The three lowest ³P° levels of H⁻, with the repulsion screened at κ = 0.08

Two electrons move in continuous space around a fixed nucleus of charge 1. In atomic units,
H = p₁²/2 + p₂²/2 − 1/r₁ − 1/r₂ + exp(−0.08r₁₂)/r₁₂.
The ³P° sector has L = 1, odd parity and antisymmetry in the positions of 1 and 2. Its continuum starts at E∞ = −0.5, the 1s energy of H. Enclose its lowest levels E₁ ≤ E₂ ≤ E₃, relative to the binding energies Bₖ = E∞ − Eₖ, taking the bound on E₄ from a homotopy.

Bounds and the final ranges are rounded outwards (lower ends down, upper ends up), but Ritz values along the path to the nearest. Gaps, shortfalls and margins come from the printed numbers, unless stated otherwise.

The start. Dropping exp(−0.08r₁₂)/r₁₂ leaves the hydrogenic H(0), whose lowest ³P° levels are at least −0.62500 (1s2p), −0.55556 (1s3p), −0.53125 (1s4p), −0.52000 (1s5p), −0.51389 (1s6p), −0.51021 (1s7p), −0.50782 (1s8p), −0.50618 (1s9p), −0.50500 (1s10p), −0.50414 (1s11p) and −0.50348 (1s12p).

The homotopy. H(t) = H(0) + t × exp(−0.08r₁₂)/r₁₂ increases with t, so a lower bound on a level holds for all later t. Each step picks a t at which level j is still under the known bound ρ on level j + 1, and bounds level j by Temple's inequality, Eⱼ ≥ ⟨H⟩ − σ²/(ρ − ⟨H⟩), for a function of 179 terms with variance σ². It starts from H(0)'s level 7, and rounds each bound down:
t | known | ⟨H(t)⟩ | σ² | new
0.71 | E₇ ≥ −0.50782 | −0.507926 | 1.29e-8 | E₆ ≥ −0.50805
1 | E₆ ≥ −0.50805 | −0.509163 | 4.99e-9 | E₅ ≥ −0.50917
1 | E₅ ≥ −0.50917 | −0.511986 | 4.04e-7 | E₄ ≥ −0.51213
So the index falls from 7 to 4, and that level's Ritz value at t = 1 is −0.51213.

The lowest Ritz values along the path, in the homotopy's space of 179 terms:
t | E₁ | E₂ | E₃ | E₄ | E₅
0 | −0.62500 | −0.55556 | −0.53125 | −0.52000 | −0.51389
0.25 | −0.58911 | −0.54388 | −0.52644 | −0.51762 | −0.51255
0.5 | −0.56233 | −0.53496 | −0.52247 | −0.51552 | −0.51130
0.75 | −0.54505 | −0.52833 | −0.51917 | −0.51366 | −0.51015
1 | −0.53544 | −0.52376 | −0.51664 | −0.51213 | −0.50916

Temple and Lehmann. Take the bound on E₄ as ρ = −0.51213. No level lies between E₃ and ρ, so (H − E₃)(H + 0.51213) ≥ 0. Any ψ with ⟨H⟩ < −0.51213 and variance σ² then gives E₃ ≥ ⟨H⟩ − σ²/(−0.51213 − ⟨H⟩). Temple's bound uses the third Rayleigh–Ritz function, and Lehmann's the function that maximizes the right-hand side, among
ψ = [w₂P(Ω) + w₁P(Ω − 2)] exp(−r₁ − 0.13r₂) + [w₂P(Ω − 2) + w₁P(Ω − 3)] exp(−r₁ − 0.36r₂) + w₂P(Ω − 2) exp(−1.5r₁ − 1.5r₂) − (1 ↔ 2),
where wⱼ = xⱼ + iyⱼ, and each P(n) is any polynomial of degree n in r₁, r₂, r₁₂ (absent for n < 0). The table gives the Ritz upper bound, that function's variance, the two lower bounds, and the gap from Lehmann to Ritz.
Ω | terms | Ritz | σ² | Temple | Lehmann | gap/B₃ | seconds
1 | 4 | −0.027 | 0.0879 | – | – | – | 0.03
2 | 13 | −0.51598 | 2.58e-4 | −0.583 | −0.5219 | 0.36 | 0.1
3 | 33 | −0.51657 | 4.54e-5 | −0.527 | −0.51686 | 0.017 | 0.4
4 | 69 | −0.516638 | 2.96e-6 | −0.51730 | −0.516657 | 0.0011 | 0.8
5 | 126 | −0.5166408 | 8.67e-8 | −0.516661 | −0.5166427 | 1.1e-4 | 2
Up to Ω = 1 the Ritz value exceeds −0.51213, so no lower bound is given. Interval arithmetic certifies −0.5166427 ≤ E₃ ≤ −0.5166408, and the upper bound gives the scale B₃ ≈ 0.01664.

A certificate of 12 terms:
ψ = (1 − 0.141r₂ + 0.000157r₁₂ + 0.00667r₂² + 0.000215r₁r₂ − 0.000214r₁r₁₂ − 0.0000983r₂³ − 0.00000389r₁r₂² + 0.00000387r₁r₁₂²) w₂ exp(−r₁ − 0.13r₂) + (−1.03 − 0.0973r₂ − 0.00684r₁₂) w₂ exp(−r₁ − 0.36r₂) − (1 ↔ 2)
has ⟨H⟩ ≈ −0.515040 and σ² ≈ 5.50e-6. Subtracting 5.50e-6/0.00291 gives E₃ ≥ −0.51694, which is 0.018 B₃ short of the upper bound. Refitting without each term in turn, with unrounded coefficients, multiplies the shortfall by 2.1, 2.8, 1.1, 4.4, 1.1, 1.1, 7.4, 1.1, 1.1, 2.3, 1.5, 1.5.

What mattered for E₃. With the space at Ω = 4 restricted in one way at a time, the unrounded bounds lie this far from the unrounded Ritz value at Ω = 5, in units of B₃:
restriction | terms | Ritz above | Lehmann below
full space | 69 | 1.6e-4 | 9.3e-4
without exp(−r₁ − 0.36r₂) | 55 | 0.0046 | 0.010
without exp(−1.5r₁ − 1.5r₂) | 59 | 3.2e-4 | 0.0015
no r₁₂ in P | 36 | 0.0031 | 0.0055
even powers of r₁₂ in P | 46 | 8.3e-4 | 0.0045
P linear in r₁₂ | 56 | 1.8e-4 | 0.0019
P quadratic in r₁₂ | 65 | 1.6e-4 | 9.4e-4
only the factor w₂ | 55 | 2.2e-4 | 0.0015

Level 2. The lower bound on E₃, rounded down, now serves as ρ = −0.51665, with
ψ = [w₂P(Ω) + w₁P(Ω − 2)] exp(−r₁ − 0.17r₂) + w₂P(Ω − 2) exp(−1.5r₁ − 1.5r₂) − (1 ↔ 2).
Ω | terms | Ritz | σ² | Temple | Lehmann | gap/B₂ | seconds
1 | 4 | −0.51845 | 9.80e-4 | −1.07 | −0.536 | 0.74 | 0.04
2 | 12 | −0.52356 | 5.66e-5 | −0.5318 | −0.5280 | 0.19 | 0.1
3 | 28 | −0.52367 | 5.70e-5 | −0.5318 | −0.52406 | 0.016 | 0.2
4 | 55 | −0.523737 | 1.32e-5 | −0.5256 | −0.523806 | 0.0029 | 0.5
5 | 96 | −0.523754 | 1.35e-6 | −0.52395 | −0.523769 | 6.3e-4 | 1
6 | 154 | −0.5237552 | 2.37e-7 | −0.523789 | −0.5237615 | 2.7e-4 | 2
So −0.5237615 ≤ E₂ ≤ −0.5237552, and the upper bound gives the scale B₂ ≈ 0.02376.

A certificate of 11 terms:
ψ = (1 − 0.2r₂ + 0.065r₁₂ + 0.042r₂² − 0.015r₁r₂ + 0.015r₁r₁₂ − 0.003r₁₂² − 0.0018r₂³ + 0.00035r₁r₂² − 0.00035r₁r₁₂² + 0.000041r₁₂³) w₂ exp(−r₁ − 0.17r₂) − (1 ↔ 2)
has ⟨H⟩ ≈ −0.521933 and σ² ≈ 1.162e-5. Subtracting 1.162e-5/0.005283 gives E₂ ≥ −0.52414, which is 0.016 B₂ short of the upper bound. Refitted without each term in turn, the shortfall grows by factors of 2.3, 1.5, 1.6, 3.6, 1.5, 1.5, 1.4, 10, 1.3, 1.3, 1.2.

Uncertified moments of three trial functions for E₂, where a cusp is the mean logarithmic slope of ψ at contact:
function | Ritz, Ω = 2 | Lehmann, Ω = 2 | Ritz, Ω = 6
⟨r₁⟩ = ⟨r₂⟩ | 15.52 | 16.67 | 14.59
⟨r₁₂⟩ | 29.61 | 31.88 | 27.73
⟨1/r₁₂⟩ | 0.04706 | 0.03778 | 0.04928
cusp in r₁ (Kato's value: −1) | −0.9999 | −1.000 | −1.000

Level 1. The lower bound on E₂, rounded down, now serves as ρ = −0.5238, with
ψ = [w₂P(Ω) + w₁P(Ω − 2)] exp(−r₁ − 0.33r₂) + w₂P(Ω − 2) exp(−1.5r₁ − 1.5r₂) − (1 ↔ 2).
Ω | terms | Ritz | σ² | Temple | Lehmann | gap/B₁ | seconds
0 | 1 | −0.512 | 0.00348 | – | – | – | 0.02
1 | 4 | −0.53078 | 5.79e-4 | −0.614 | −0.594 | 1.8 | 0.03
2 | 12 | −0.53487 | 1.59e-4 | −0.550 | −0.5366 | 0.049 | 0.1
3 | 28 | −0.53540 | 2.44e-5 | −0.5376 | −0.53554 | 0.0040 | 0.2
4 | 55 | −0.5354414 | 1.49e-6 | −0.53557 | −0.5354508 | 2.7e-4 | 0.5
5 | 96 | −0.53544296 | 5.84e-8 | −0.5354480 | −0.53544375 | 2.2e-5 | 0.8
6 | 154 | −0.535443009 | 3.036e-9 | −0.53544327 | −0.535443077 | 1.9e-6 | 2
Up to Ω = 0 the Ritz value exceeds −0.5238, so no lower bound is given. At Ω = 2, by the unrounded values, Lehmann gives up about 4.3e-4 in ⟨H⟩ to cut σ² from 1.59e-4 to 2.22e-5. So −0.535443077 ≤ E₁ ≤ −0.535443009, and the upper bound gives the scale B₁ ≈ 0.03544.

A certificate of 10 terms:
ψ = (1 + 0.17r₂ + 0.22r₁₂ − 0.047r₁r₂ + 0.046r₁r₁₂ − 0.012r₁₂² + 0.0064r₂³ + 0.00032r₁₂³) w₂ exp(−r₁ − 0.33r₂) + (−0.092) w₁ exp(−r₁ − 0.33r₂) + (0.32r₁₂) w₂ exp(−1.5r₁ − 1.5r₂) − (1 ↔ 2)
has ⟨H⟩ ≈ −0.535320 and σ² ≈ 5.00e-6. Subtracting 5.00e-6/0.01152 gives E₁ ≥ −0.53576, which is 0.0089 B₁ short of the upper bound. Refitted without each term in turn, the shortfall grows by factors of 6.3, 2.4, 4.6, 6.8, 6.7, 1.9, 120, 1.4, 1.5, 1.2.

Where the slack in E₁ is. By quadrature, each range of the larger distance holds these shares of the Ritz function's probability and variance:
max(r₁, r₂) | probability at Ω = 5 | σ² at Ω = 2 | σ² at Ω = 5
below 0.5 | < 0.1% | 6.2% | 31.9%
0.5 to 3 | 0.2% | 72.8% | 38.5%
3 to 20 | 77.3% | 17.9% | 23.2%
20 to 40 | 22.4% | 3.1% | 5.6%
above 40 | 0.1% | < 0.1% | 0.8%

What the starting level buys:
start at t = 0 | steps in t | E₄ ≥ | margin over E₃'s upper bound, in B₃
E₄ ≥ −0.52 | none | −0.52 | too low
E₅ ≥ −0.51389 | 0.695 | −0.51424 | 0.14
E₆ ≥ −0.51021 | 0.705, 1 | −0.51214 | 0.27
E₇ ≥ −0.50782 | 0.71, 1, 1 | −0.51213 | 0.27
E₈ ≥ −0.50618 | 0.71, 1, 1, 1 | −0.51213 | 0.27
E₉ ≥ −0.505 | 0.71, 1, 1, 1, 1 | −0.51213 | 0.27
E₁₀ ≥ −0.50414 | 0.695, 1, 1, 1, 1, 1 | −0.51213 | 0.27
E₁₁ ≥ −0.50348 | 0.695, 1, 1, 1, 1, 1, 1 | −0.51213 | 0.27

What follows. One unit of energy is about 27.211 eV, and the approximate values come from the lower ends. The last 2 columns show how far each lower bound falls short of the best upper one, divided by that level's scale.
k | Bₖ | ≈ Bₖ in eV | H(0) | Lehmann
1 | 0.035443009 to 0.035443077 | 0.964 | 2.5 | 1.9e-6
2 | 0.0237552 to 0.0237615 | 0.646 | 1.3 | 2.7e-4
3 | 0.0166408 to 0.0166427 | 0.453 | 0.88 | 1.1e-4
The fourth ³P° level is bound by at most 0.013.